Ising model on the Kekulé-distorted honeycomb lattice, with J₁, J₂, J₃, J₄ and J₆

The infinite Kekulé-distorted honeycomb lattice has sites (0,−2), (2,−2), (−2,0), (2,0), (−2,2), (0,2), repeated with periods (7,0) and (0,7), with metric R² = x² + xy + y². Each site has a spin σ = ±1, and H = Σ J σᵢσⱼ, counting each pair once, with couplings labelled by symmetry class.

class | R² | example | pairs per site
1 | 4 | (2,0) to (0,2) | 1
2 | 9 | (2,0) to (5,0) | 1/2
3 | 12 | (−2,0) to (0,2) | 1
4 | 16 | (−2,0) to (2,0) | 1/2
6 | 25 | (0,2) to (5,2) | 1

Bound the ground-state energy per site, E₀, for (J₁, J₂, J₃, J₄, J₆) = (−6, 1, 6, 3, −3), (6, 1, 4, −5, 5), (−5, 2, 1, 2, 2) and (8, −8, 6, −8, −7).

With spatial averages C = ⟨σᵢσⱼ⟩, the energy per site is E = J₁C₁ + (1/2)J₂C₂ + J₃C₃ + (1/2)J₄C₄ + J₆C₆. An inequality that holds in every state of a small cluster can be averaged over all the cluster's symmetry images. That makes it a linear constraint on these moments in any configuration, periodic or not. Below, a, b, c, … are the values on a cluster's sites, in order, and brackets give the classes of their pairs. Each step adds a constraint that the last optimum violates, and minimizes E again. The steps were picked from a wider search, with the final certificate known.

For (−6, 1, 6, 3, −3), E = −6C₁ + (1/2)C₂ + 6C₃ + (3/2)C₄ − 3C₆. Term by term, E ≥ −17 at the moments (C₁, C₂, C₃, C₄, C₆) = (1, −1, −1, −1, 1).
On the triangle a (2,0), b (−2,2), c (0,2) [ac, bc in class 1; ab in 3], ⟨(a+b−c)²⟩ = 3 − 4C₁ + 2C₃ ≥ 1, as the sum is odd, so L₁ = 1 − 2C₁ + C₃ ≥ 0. It was −2 at the last optimum; now linear programming gives E ≥ −11 at (0, −1, −1, −1, 1).
On the equilateral triangle a (2,−2), b (−2,0), c (0,2) [all pairs in class 3], (a+b+c)² ≥ 1 gives L₂ = 1 + 3C₃ ≥ 0. It was −2; now E ≥ −9 at (1/3, −1, −1/3, −1, 1).
On a (2,0), b (0,2), c (5,2), d (2,5) [ab in 1; cd in 2; bc, da in 6], one of a = b, b = c, c ≠ d, d = a must fail. Their failure rates obey (1 − C₁)/2 + 2(1 − C₆)/2 + (1 + C₂)/2 ≥ 1, or L₃ = 2 − C₁ + C₂ − 2C₆ ≥ 0. It was −4/3; now E ≥ −25/3 at (1/3, 1/3, −1/3, −1, 1).
On a (2,7), b (7,2), c (7,−2), d (2,−2), e (−2,2), f (−2,7) [bc, de, fa in 4; ab, cd, ef in 6], one of a = b, b ≠ c, c = d, d ≠ e, e = f, f ≠ a must fail. Their failure rates obey 3(1 − C₆)/2 + 3(1 + C₄)/2 ≥ 1, or L₄ = 4 + 3C₄ − 3C₆ ≥ 0. It was −2; now E ≥ −22/3 at (1/3, 1/3, −1/3, −1/3, 1).
The certificate is E + 22/3 = (11/4)L₁ + (13/12)L₂ + (1/2)L₃ + (1/2)L₄ + (1/2)(1 − C₆), in which no term is negative. From above, a search of periodic cells suggests σ = −1 only where y ≡ 0, 2, 5, 7, 12, 23 mod 28 (24-site cell). Per cell 8 of 24, 4 of 12, 16 of 24, 8 of 12 and 0 of 24 pairs are antiparallel, which matches the optimum, so E₀ = −22/3.
Relative to the ordering energy (a uniformly random configuration’s energy minus this one’s), 22/3, the gap went 132%, 50%, 23%, 14%, 0, and dropping one constraint reopens it to 50% (L₁), 30% (L₂), 9.1% (L₃) or 14% (L₄). For general couplings the multipliers are (−2J₁ − J₂)/4 on L₁, (2J₁ + J₂ + 4J₃)/12 on L₂, J₂/2 on L₃, J₄/6 on L₄ and (−2J₂ − J₄ − 2J₆)/2 on (1 − C₆). Varying J₃ alone, the proof holds for J₃ ≥ 11/4.

For (6, 1, 4, −5, 5), E = 6C₁ + (1/2)C₂ + 4C₃ − (5/2)C₄ + 5C₆. With L₁ to L₄, E ≥ −46/3 at (−1, −1, −1/3, 1, −1).
On the sites of L₁, (a+b+c)² ≥ 1 gives L₅ = 1 + 2C₁ + C₃ ≥ 0. It was −4/3; now E ≥ −34/3 at (−1/3, −1, −1/3, 1, −1).
On the sites of L₃, one of a = b, b ≠ c, c ≠ d, d ≠ a must fail. Their failure rates obey (1 − C₁)/2 + 2(1 + C₆)/2 + (1 + C₂)/2 ≥ 1, or L₆ = 2 − C₁ + C₂ + 2C₆ ≥ 0. It was −2/3; now E ≥ −11 at (−1/3, −1/3, −1/3, 1, −1).
On a (2,7), b (−2,7), c (−2,2), d (2,−2), e (7,−2), f (7,2) [ab, cd, ef in 4; bc, de, fa in 6], one of a = b, b ≠ c, c = d, d ≠ e, e = f, f ≠ a must fail. Their failure rates obey 3(1 − C₄)/2 + 3(1 + C₆)/2 ≥ 1, or L₇ = 4 − 3C₄ + 3C₆ ≥ 0. It was −2; now E ≥ −28/3 at (−1/3, −1/3, −1/3, 1/3, −1).
The certificate is E + 28/3 = (1/4)L₂ + (13/4)L₅ + (1/2)L₆ + (5/6)L₇ + (3/2)(1 + C₆). Take σ = −1 only where 4x − y ≡ 1, 3, 5, 9, 10, 11, 12, 16, 18, 20, 22, 27 mod 28 (24-site cell). Per cell 16 of 24, 8 of 12, 16 of 24, 4 of 12 and 24 of 24 pairs are antiparallel, which matches the optimum, so E₀ = −28/3.
Relative to the ordering energy, 28/3, the gap went 64%, 21%, 18%, 0, and dropping one constraint reopens it to 5.4% (L₂), 46% (L₅), 3.6% (L₆) or 18% (L₇). For general couplings the multipliers are (4J₃ − 2J₁ − J₂)/12 on L₂, (2J₁ + J₂)/4 on L₅, J₂/2 on L₆, −J₄/6 on L₇ and (J₄ + 2J₆ − 2J₂)/2 on (1 + C₆). Varying J₄ alone, the proof holds for −8 ≤ J₄ ≤ 0.

For (−5, 2, 1, 2, 2), E = −5C₁ + C₂ + C₃ + C₄ + 2C₆. With L₁ to L₇, E ≥ −6 at (1, −1, 1, −1, 0).
On (−2,0), (2,0), (0,2) [bc in 1; ac in 3; ab in 4], (a+b−c)² ≥ 1 gives L₈ = 1 − C₁ − C₃ + C₄ ≥ 0. It was −2; now E ≥ −14/3 at (1/3, −1, −1/3, −1, −1/3).
The certificate is E + 14/3 = (5/3)L₁ + L₆ + (2/3)L₈ + (1/3)(1 + C₄). Take σ = −1 only where 2x + y ≡ 2, 3, 4, 5 mod 14 (12-site cell). Per cell 4 of 12, 2 of 6, 8 of 12, 6 of 6 and 12 of 12 pairs are antiparallel, and the moments are (1/3, 1/3, −1/3, −1, −1), so E₀ = −14/3.
Relative to the ordering energy, 14/3, the gap went 29%, 0, and dropping one constraint reopens it to 43% (L₁), 29% (L₆) or 29% (L₈). The simpler choice of σ = +1 everywhere has moments (1, 1, 1, 1, 1), so the certificate's nonzero terms are L₆ = 4 and 1 + C₄ = 2, and it lies 4 + (1/3)·2 = 14/3 above the lower bound.

For (8, −8, 6, −8, −7), E = 8C₁ − 4C₂ + 6C₃ − 4C₄ − 7C₆. With L₁ to L₈, E ≥ −59/3 at (−1/3, 1, −1/3, 1, 1).
On a (5,2), b (2,5), c (2,0), d (0,2) [cd in 1; ab in 2; bc, da in 6], one of a = b, b = c, c ≠ d, d = a must fail. Their failure rates obey (1 − C₂)/2 + 2(1 − C₆)/2 + (1 + C₁)/2 ≥ 1, or L₉ = 2 + C₁ − C₂ − 2C₆ ≥ 0. It was −4/3; now E ≥ −15 at (−1/3, 1, −1/3, 1, 1/3).
On a (2,0), b (5,0), c (0,5), d (0,2) [da in 1; ab, cd in 2; bc in 6], one of a = b, b = c, c = d, d ≠ a must fail. Their failure rates obey 2(1 − C₂)/2 + (1 − C₆)/2 + (1 + C₁)/2 ≥ 1, or L₁₀ = 2 + C₁ − 2C₂ − C₆ ≥ 0. It was −2/3; now E ≥ −133/9 at (−1/3, 5/9, −1/3, 1, 5/9).
On a (2,−2), b (7,−2), c (2,0), d (5,0), e (−2,2), f (0,2), g (5,2), k (0,5), l (2,5), add these lines, whose means follow the arrows:
  3ef + 2(bd + dg) + ac + cf → 9C₁
  −3(cd + gl) − 6fk → −12C₂
  2bg − 2af → 0, in class 3
  −3ae → −3C₄
  −2(cl + fg) − 3ab − 5dk → −12C₆
  4df + fl + gk − bc − 2ek − 3ad → 0, in a further class 5, with R² = 19
  el − bf → 0, in a further class 7, with R² = 37
  de − bl → 0, in a further class 8, with R² = 39
  2bk − 2eg → 0, in a further class 9, with R² = 49
Over 2⁹ states the least sum is −18, so L₁₁ = 6 + 3C₁ − 4C₂ − C₄ − 4C₆ ≥ 0. It was −4/9; now E ≥ −44/3 at (−1/3, 1/3, −1/3, 1, 2/3).
The certificate is E + 44/3 = (31/24)L₂ + (17/8)L₅ + 3L₉ + (1/4)L₁₁ + (15/4)(1 − C₄). Take σ = +1 only at (−5,−2), (0,−2), (0,2), (5,2), (−5,7), (−2,7), (2,7), (5,7), with periods (14,0), (0,14) (24-site cell). Per cell 16 of 24, 4 of 12, 16 of 24, 0 of 12 and 4 of 24 pairs are antiparallel, which matches the optimum, so E₀ = −44/3.
Relative to the ordering energy, 44/3, the gap went 34%, 2.3%, 0.76%, 0, and dropping one constraint reopens it to 18% (L₂), 19% (L₅), 6.8% (L₉) or 0.76% (L₁₁). As C₆ = 2/3 − (1/24)L₂ + (1/8)L₅ − L₉ + (1/4)L₁₁ − (1/4)(1 − C₄), any configuration within ε of E₀ has 2/3 − (1/3)ε ≤ C₆ ≤ 2/3 + ε.

The searches whose results were kept took 0.1 s, with candidate clusters and inequalities already listed.